A moment hierarchy for Fe₁₁Ni as a ring of 12

Sites 1…11 are Fe³⁺ (s = 5/2); site 12 is Ni²⁺ (s = 1). H = Σ J Sᵢ·Sⱼ over 12 bonds (model values, cm⁻¹):
J = 20 on 1–2, 2–3, 3–4, 4–5, 5–6, 6–7, 7–8, 8–9, 9–10, 10–11
J = 16 on 1–12, 11–12
It has 1.1×10⁹ states and 2 site symmetries. Enclose its ground-state energy E₀.

Bounds are rounded outwards (lower ones down, upper ones up). Gaps and percentages come from the printed bounds.

Luttinger–Tisza. As a matrix, J + diag(μ) ⪰ 0 for μ = 27.7 on {1,11}, 40.1 on {2,5,6,7,10}, 40 on {3,4,8,9} and 67 on {12}. Then H + ½Σ μSᵢ² is a sum of squares, and E₀ ≥ −½Σ μ s(s+1) = −½(2×27.7×8.75 + 5×40.1×8.75 + 4×40×8.75 + 67×2) ≥ −1886.6. With s² instead, unentangled states have ⟨H⟩ ≥ −1333.2.

Or split H into solvable pieces and their symmetry images, and add up the minima. S(A) sums the spins on the sites A:
  20 S₂·S(1,3) ≥ −20×(5/2)×(5 + 1) = −300; likewise S₁₀·S(9,11)
  20 S₄·S(3,5) ≥ −20×(5/2)×(5 + 1) = −300; likewise S₈·S(7,9)
  20 S₆·S(5,7) ≥ −20×(5/2)×(5 + 1) = −300
  16 S₁₂·S(1,11) ≥ −16×1×(5 + 1) = −96
So E₀ ≥ −2×300 − 2×300 − 300 − 96 = −1596. Luttinger–Tisza's optimum would make 20 S₂·S(1,3) ≈ −350, below its minimum.

Matrix-product states of spin 3/2 keeping 10, 30 and 100 multiplets (3 s) certify E₀ ≤ −1540.3, −1542.60 and −1542.63. From below, minimize ⟨H⟩ over moments that obey ⟨O†O⟩ ≥ 0 for O in a growing span of operators, and two commutator conditions that any ground state meets. Quadratics are Sᵢ·Sⱼ, Sᵢ×Sⱼ and the symmetric traceless tensors SᵢᵃSⱼᵇ (also with i = j). Gaps are relative to the best trial energy, −1542.63:
  the identity and the 12 spins, which is Luttinger–Tisza with the best μ (36 moments, <0.1 s): E₀ ≥ −1883.9, gap 22%
  + quadratics on the 12 bonds (226 moments, 0.1 s): E₀ ≥ −1560.2, gap 1.1%
  + quadratics on 24 pairs within distance 2 (513 moments, 0.4 s): E₀ ≥ −1553.9, gap 0.73%
  + quadratics on all 66 pairs (1167 moments, 5 s): E₀ ≥ −1548.0, gap 0.35%
  + ⟨[H, Sᵢ·Sⱼ×Sₖ]⟩ = 0 (1167 moments, 5 s): E₀ ≥ −1547.4, gap 0.31%
  + ⟨[O†, [H, O]]⟩ ≥ 0 (1167 moments, 14 s): E₀ ≥ −1546.3, gap 0.24%
  + Sᵢ(Sⱼ·Sₖ) and Sᵢ·Sⱼ×Sₖ on connected sites (2025 moments, 19 s): E₀ ≥ −1543.46, gap 0.054%
So −128.622 ≤ E₀/12 ≤ −128.552. Entanglement gains at least −1333.2 + 1542.63 = 209.43 cm⁻¹, and the enclosure's width, 0.83, is 0.40% of that.

The quadratics gain 335.9 in reaching −1548.0. That bound falls to −1567.9 (6% of the gain lost) without Sᵢ·Sⱼ, falls to −1761.2 (63% of the gain lost) without Sᵢ×Sⱼ and barely changes without the tensors.

Uncertified mean ⟨Sᵢ·Sⱼ⟩ in the last relaxation (trial state in brackets), for 20 of the 66 pairs:
  distance 1: −7.56 (−7.56) on 2 pairs like 1–2, −2.85 (−2.84) on 2 pairs like 1–12, −7.10 (−7.10) on 2 pairs like 2–3, −7.25 (−7.24) on 2 pairs like 3–4, −7.19 (−7.18) on 2 pairs like 4–5, −7.21 (−7.21) on 2 pairs like 5–6
  distance 2: 5.86 (5.87) on 2 pairs like 1–3
  distance 3: −5.52 (−5.54) on 2 pairs like 1–4
  distance 4: 5.04 (5.07) on 2 pairs like 1–5
  distance 5: −4.90 (−4.94) on 2 pairs like 1–6
The pieces' gap of 3.5% arises as the trial state's unrounded correlations give 20 S₂·S(1,3) ≈ −293.2 against −300, 20 S₄·S(3,5) ≈ −288 against −300, 20 S₆·S(5,7) ≈ −288 against −300 and 16 S₁₂·S(1,11) ≈ −91.0 against −96.

With ⟨H⟩ at most the trial energy, quadratics and commutators certify that in any ground state ⟨Sᵢ·Sⱼ⟩, averaged over the 2 pairs like 2–3, is in [−7.23, −6.91], below the unentangled limit −6.25. Likewise 3.1 ≤ S(S+1) ≤ 5.1, so the total spin is 3/2. As no loop is frustrated, Lieb–Mattis agrees.